Heat-bath dynamics of the Blume–Emery–Griffiths chain

Each site of an infinite chain has a spin +, 0 or −. There may be no bond +− or −+. A configuration's weight has a factor 2 for each bond ++ or −−, 4 for each spin 0 and 2 for each spin +. At rate 1 each site is redrawn given all the others. Bound the generator's gap Δ in equilibrium.

All bounds are rounded outwards (lower ones down, upper ones up). The percentage width comes from the printed bounds, as does the percentage after “at least”, which is rounded down.

Minus the generator is H = Σhᵢ, with projectors hᵢ = 1 − (conditional average over site i). In each context, with a dot for that site, the odds of +:0:− are
2:1:0 in +·+
1:1:0 in +·0 0·+
2:4:1 in 0·0
0:2:1 in 0·− −·0
0:1:1 in −·−
Elsewhere its value is forced.
The moves connect all fillings of 2 or more sites, so only constants are invariant.

Path coupling gives Δ ≥ κ if a one-site difference between two copies always heals faster, by κ, than it spreads. The same update rule extends to forbidden configurations, so the copies may pass through those. The difference heals at rate 1, and spreads at the total variation by which it shifts a neighbour's law. When the site beyond is +, 0, −, that is:
difference | either side | worst total
+/0 | 1/6, 3/14, 1/3 | 2/3
+/− | 2/3, 1/2, 1/2 | 4/3
0/− | 1/2, 2/7, 1/6 | 1
So κ = 1 − 4/3 = −1/3, which fails.

On 2 free sites (in parentheses) between fixed ones, the slowest blocks of H are
+(+0,00,0−)− (and 1 more with this spectrum): [[3,−3,0], [−3,5,−2], [0,−4,4]]/6, characteristic polynomial x(6x² − 12x + 5), eigenvalues 0, (6 − √6)/6, (6 + √6)/6
0(++,+0,0+,00,0−,−0,−−)0: [[42,−21,−21,0,0,0,0], [−21,51,0,−24,0,−6,0], [−21,0,51,−24,−6,0,0], [0,−12,−12,36,−6,−6,0], [0,0,−12,−24,50,0,−14], [0,−12,0,−24,0,50,−14], [0,0,0,0,−28,−28,56]]/42, eigenvalues 0, 25/42, 1 (×2), 59/42, 2 (×2)
0(+0,00,0−,−0,−−)− (and 1 more with this spectrum): [[30,−24,0,−6,0], [−12,32,−14,−6,0], [0,−28,42,0,−14], [−12,−24,0,57,−21], [0,0,−28,−21,49]]/42, characteristic polynomial x(x − 1)(x − 2)(63x² − 126x + 55), eigenvalues 0, (21 − 2√14)/21, 1, (21 + 2√14)/21, 2

A short certificate, checked exactly, is M = {h₁,h₂} + ΣᵢΣ_P aᵢ(P) Pᵢ ≥ 0, where h = ΣP, with one projector P for each context:
context | a₁, a₂ | 1 − Σa
+·+, +·0, 0·0, 0·−, −·− | 0.4, 0.42 | 0.18
0·+ | 0.45, 0.37 | 0.18
−·0 | 0.5, 0.32 | 0.18
The anticommutators have total weight 1 at distance 1, as in H², and farther terms commute and have products ≥ 0. So the translates of M add up to at most H² − 0.18H, and Δ ≥ 0.18.

The transfer matrix on +, 0, − is [[4,4,0], [2,4,1], [0,4,2]]. From x(x² − 10x + 20) = 0 its top eigenvalue is 5 + √5, with left vector (1, 1.618, 0.3090) and right (1, 0.8090, 0.6180). Unrounded, these give P(++) = 0.2211, P(+0) = 0.1789, P(0+) = 0.1789, P(00) = 0.2894, P(0−) = 0.0553, P(−0) = 0.0553, P(−−) = 0.0211.

Upper bounds. A test function Σₓe^(ikx)uₓ gives Δ ≤ f/S, its Dirichlet form over its variance, per site. Below, [w] is 1 where the string w occurs and 0 elsewhere. For u = spin at k = 0, f sums probability × rate × |change|² over one direction of each move that contributes: +(0→+)+ 0.0611 × 2/3 × 1; +(0→+)0 0.0989 × 1/2 × 1; 0(0→+)+ 0.0989 × 1/2 × 1; 0(0→+)0 0.160 × 2/7 × 1; 0(−→+)0 0.0400 × 2/7 × 4; 0(−→0)0 0.0400 × 4/7 × 1; 0(−→0)− 0.0153 × 2/3 × 1; −(−→0)0 0.0153 × 2/3 × 1; −(−→0)− 0.00584 × 1/2 × 1. S is the Fourier sum of the covariances at all distances, and both come from unrounded values. The best few distinct bounds from each length of string, with k the best multiple of π/2 or π/3 for each u:
u | mean | covariance at distance 0, 1, … | k | S | f | Δ ≤
spin | 0.324 | 0.372, 0.138, 0.0525 | 0 | 0.817 | 0.277 | 0.340
[+] | 0.400 | 0.240, 0.0611, 0.0233 | 0 | 0.438 | 0.197 | 0.450
[−] | 0.0764 | 0.0706, 0.0153, 0.00584 | 0 | 0.120 | 0.0576 | 0.480
[+] − [0] | −0.124 | 0.908, 0.138, 0.0525 | 0 | 1.353 | 0.7989 | 0.591
[++] | 0.221 | 0.172, 0.0733, 0.0187 | 0 | 0.3793 | 0.2619 | 0.691
[0−] | 0.0553 | 0.0522, −0.00306, 0.00117 | 0 | 0.0499 | 0.0372 | 0.746
[+++] | 0.122 | 0.107, 0.0526, 0.0224 | 0 | 0.2758 | 0.2554 | 0.927
[0−−] | 0.0153 | 0.0150, −0.000233, −0.000233 | 0 | 0.0144 | 0.0165 | 1.15
Optimizing u on 2, 3, 4, 5, 6 sites (4, 10, 24, 58, 140 parameters, 0.1 s) gives Δ ≤ 0.3277, 0.3237, 0.3233, 0.3232, 0.3232 at k = 0.

Lower bounds. Let εₘ be the least nonzero level of m consecutive terms with the worst fixed boundary. Terms more than 1 apart commute, so their products are ≥ 0, and ‖h‖ ≤ 1. Squaring the block and adding its translates, as Knabe did, then gives Δ ≥ (mεₘ − 1)/(m − 1). Gosset and Mozgunov's weights j(m + 1 − j) on the terms give (28/27)(ε₆ − 3/28) at m = 6. More flexibly, a semidefinite program makes Σᵢⱼhᵢhⱼ/(m − |i − j|) − γΣhᵢ/m + Y⊗1 − 1⊗Y ≥ 0 on the block, where Y acts on the excited states of m − 1 terms, within each class of strings that they connect. Over all translates Y cancels and only distant products are missing, so H² ≥ γH and Δ ≥ γ.
m | largest matrix | εₘ ≥ | that boundary | Knabe | Gosset–Mozgunov | unknowns in Y | γ | seconds
2 | 7 | 0.5917 | +…− | 0.1834 | 0.1834 | 9 | 0.191 | 0.05
3 | 17 | 0.4696 | 0…0 | 0.2044 | 0.235 | 79 | 0.299 | 0.08
4 | 41 | 0.4158 | 0…0 | 0.221 | 0.256 | 528 | 0.3187 | 0.3
5 | 99 | 0.3867 | 0…− | 0.233 | 0.266 | 3244 | 0.3219 | 11
6 | 239 | 0.3672 | −…− | 0.240 | 0.269 | – | not run | 0.1

What mattered at m = 4. Each version of that inequality is limited by a worst block state (uncertified), whose products at distance 0, 1, … add up to about the best γ, in units of its energy. With Y = 0 it has 14, 36, 36, 14% of its energy on successive terms, whereas Y forces equal shares.
version | % of its energy in the leading contexts | products by distance | γ
Y = 0 | 0·0: 57, +·0: 11, 0·+: 11, 0·−: 7, the rest: 14 | 1.000, −0.784, 0.009, 0.0003 | 0.225
no products beyond distance 1 | 0·0: 56, +·0: 10, 0·+: 10, 0·−: 9, the rest: 15 | 1.000, −0.732 | 0.267
full | 0·0: 52, +·0: 12, 0·+: 12, 0·−: 7, the rest: 17 | 1.000, −0.694, 0.011, 0.002 | 0.3187

So 0.3219 ≤ Δ ≤ 0.3232, a width of 0.40% of the upper bound. The level ε₆ exceeds Δ by at least 13%.